Moment hierarchy for the spin-1/2 Heisenberg model on the square-octagon lattice with centred squares, J = (1, 1, 1)

Spins 1/2 sit on the infinite square-octagon lattice with centred squares. Its 2D cell has five sites (A1 to A4, B), and A3(0,−1) is A3 shifted by (0,−1) cells. Each cell's ten bonds form three symmetry classes:
class 1, J₁ = 1: A1–A2, A1–A4, A2–A3, A3–A4 (making squares)
class 2, J₂ = 1: A1–A3(0,−1), A2–A4(1,0) (making dimers)
class 3, J₃ = 1: A1–B, A2–B, A3–B, A4–B (spokes, making four-arm stars)
H = Σ J Sᵢ·Sⱼ counts each bond once, with ħ = 1. Bound the ground-state energy per site, e.

Bounds and proved ranges are rounded outwards (lower ends down, upper ends up), and a tiny safety margin can shift even round values. Gaps and percentages come from the printed numbers.

Let c₁, c₂, c₃ be the means of ⟨S·S⟩ over each class. Then e = 0.8 c₁ + 0.4 c₂ + 0.8 c₃. Adding angular momenta shows c₂ ≥ −3/4 on a bond, 2c₁ + c₂ + c₃ ≥ −3/2 on a four-arm star (A1, A2, A4, B, A3(0,−1)) and c₁ + 2c₃ ≥ −3/4 on a triangle (A1, A4, B). Multiplying by 2/15, 4/15 and 4/15 and summing gives e ≥ −0.7000.

Any state bounds e from above. These repeat a unit along the given cell vectors, perhaps with commuting or disjoint gates on top, so that interval arithmetic can evaluate them on the infinite lattice.
optimized unit | repeated by | e ≤
ten unentangled spins | (1,1) (1,−1) | −0.325 + 10⁻⁶
ten spins with 20 commuting gates exp(−iθSᶻSᶻ), one a bond, in local axes | (1,1) (1,−1) | −0.4541
one 10-site cluster | (1,1) (1,−1) | −0.4570
one 10-site cluster joined by two 4-site and one 2-site gate | (1,1) (1,−1) | −0.4821

The matrix ⟨P†Q⟩ over any list of operators is positive semidefinite in every state. A ground state averaged over symmetries keeps its energy, so entries can be equated under translations and 8 point operations, and many vanish or coincide by spin symmetries and time reversal. Optimizing over the remaining entries, or moments, is a semidefinite program, whose dual certificate is verified in interval arithmetic. Lists are centred on A1 and B, with 1 included, and reach is the sum of an operator's sites' distances from the centre, in bonds. For example, with A1, A2, A3(0,−1) as sites 0 to 2, the matrix's real part, summed over components, includes
P \ Q | S₀ | S₁ | S₂ | iS₀×S₁ | iS₀×S₂
S₀ | 3/4 | c₁ | c₂ | −c₁ | −c₂
S₁ | c₁ | 3/4 | ⟨S₁·S₂⟩ | c₁ | 0
S₂ | c₂ | ⟨S₁·S₂⟩ | 3/4 | 0 | c₂
iS₀×S₁ | −c₁ | c₁ | 0 | 3/8 − (1/2)c₁ | (1/2)⟨S₁·S₂⟩
iS₀×S₂ | −c₂ | 0 | c₂ | (1/2)⟨S₁·S₂⟩ | 3/8 − (1/2)c₂

rung | operators added (how many at each centre) | moments | e ≥ | relative gap to −0.4821 | uncertified c₁, c₂, c₃ | seconds
1 | Sᵢ to reach 1 (5+5) | 6 | −0.9751 | 102% | −0.6561, −0.7500, −0.1877 | <0.1
2 | Sᵢ to reach 5 (51+49) | 84 | −0.9751 | 102% | −0.6562, −0.7500, −0.1875 | <0.1
3 | Sᵢ·Sⱼ on bonds to reach 8 (58+56) | 230 | −0.6843 | 42% | −0.4214, −0.5934, −0.1373 | 0.1
4 | Sᵢ×Sⱼ on bonds to reach 8 (58+56) | 520 | −0.5528 | 15% | −0.2822, −0.3768, −0.2203 | 0.4
5 | rank-2 SᵢSⱼ on bonds to reach 8 (58+56) | 520 | −0.5517 | 14% | −0.2886, −0.3958, −0.2031 | 0.4
6 | products of spins two steps apart to reach 3 (36+42) | 949 | −0.5381 | 12% | −0.2879, −0.4194, −0.1750 | 0.8
7 | three-spin products to reach 3 (60+56) | 1396 | −0.5176 | 7.4% | −0.2808, −0.4043, −0.1640 | 2
8 | Sᵢ·Sⱼ on bonds to reach 11 (116+108); Sᵢ×Sⱼ on bonds to reach 13 (160+160); rank-2 SᵢSⱼ on bonds to reach 11 (116+108); products of spins two steps apart to reach 7 (177+174); three-spin products to reach 5 (100+88) | 4466 | −0.5141 | 6.6% | −0.2787, −0.4001, −0.1638 | 33
Rank 2 is the symmetric traceless part of the tensor product, and pairs two steps apart get all three products. Three-spin products live on connected triples, as Sᵢ(Sⱼ·Sₖ) and Sᵢ·(Sⱼ×Sₖ). The levels of a square pyramid require 4c₁ + 4c₃ ≥ −2, but rungs 1, 2, 3 and 4 have −3.3752, −3.3748, −2.2348 and −2.0100. Rung 5 has −1.9668.

Starting from rung 7's −0.5176, each group of operators is either dropped or extended by one shell, and the extensions' gains were used to choose rung 8:
operators | e ≥ if dropped | next reach (how many) | moments | e ≥ if extended
Sᵢ | −0.5221 | 6 (71+69) | 1637 | −0.5176
Sᵢ·Sⱼ on bonds | −0.5177 | 9 (82+76) | 1507 | −0.5174
Sᵢ×Sⱼ on bonds | −0.5242 | 9 (82+76) | 1617 | −0.5169
rank-2 SᵢSⱼ on bonds | −0.5176 | 9 (82+76) | 1728 | −0.5176
products of spins two steps apart | −0.5185 | 4 (81+78) | 1713 | −0.5168
three-spin products | −0.5381 | 4 (80+88) | 1587 | −0.5171
Dropping three-spin products costs most, 0.0205 or 58% of that rung's gap. Adding Sᵢ·Sⱼ on bonds gained 0.2908 at first, but only 0.0001 of that is lost by dropping them now.

Rung 8 raises the −0.7000 worked out above to −0.5141, with a separate certificate that isn't printed. So −0.5141 ≤ e ≤ −0.4821, which is 0.1571 to 0.1891 below the unentangled state's −0.325. Diagonalizing 20 sites with periods (2,0) (0,2) gives an uncertified −0.5079. Minimizing and maximizing a mean under rung 7 and e ≤ −0.4821 bounds it too.
symmetry-averaged mean | rung 8, uncertified | best trial state | proved range
c₁ | −0.279 | −0.284 | −0.432 to −0.074
c₂ | −0.400 | −0.353 | −0.611 to −0.205
c₃ | −0.164 | −0.142 | −0.270 to −0.032
S·S on A1–A3 (2 steps) | 0.208 | not run | ≥ 0.045
S·S on A1–B(0,−1) (2 steps) | 0.084 | not run | −0.164 to 0.211
S·S on A1–A1(1,0) (3 steps) | −0.073 | not run | ≥ −0.343
S·S on A1–A1(0,1) (3 steps) | −0.156 | not run | not run
S·S on A1–A3(1,−1) (4 steps) | 0.065 | not run | not run

At other values of J₃, rung 7 and a state with commuting gates, its repeating unit and angles chosen afresh for each row, give these bounds, beside the rung's uncertified means:
J₃ | e ≥ | e ≤ | relative gap | c₁ | c₂ | c₃ | S·S on A1–A3
0.25 | −0.4628 | −0.4172 | 11% | −0.39 | −0.35 | −0.03 | 0.22
0.5 | −0.4722 | −0.4236 | 11% | −0.37 | −0.37 | −0.07 | 0.22
0.75 | −0.4899 | −0.4357 | 12% | −0.33 | −0.39 | −0.11 | 0.22
1.25 | −0.5548 | −0.4790 | 16% | −0.23 | −0.41 | −0.21 | 0.21
1.5 | −0.5989 | −0.5101 | 17% | −0.19 | −0.42 | −0.23 | 0.20
2 | −0.6984 | −0.5897 | 18% | −0.13 | −0.44 | −0.26 | 0.20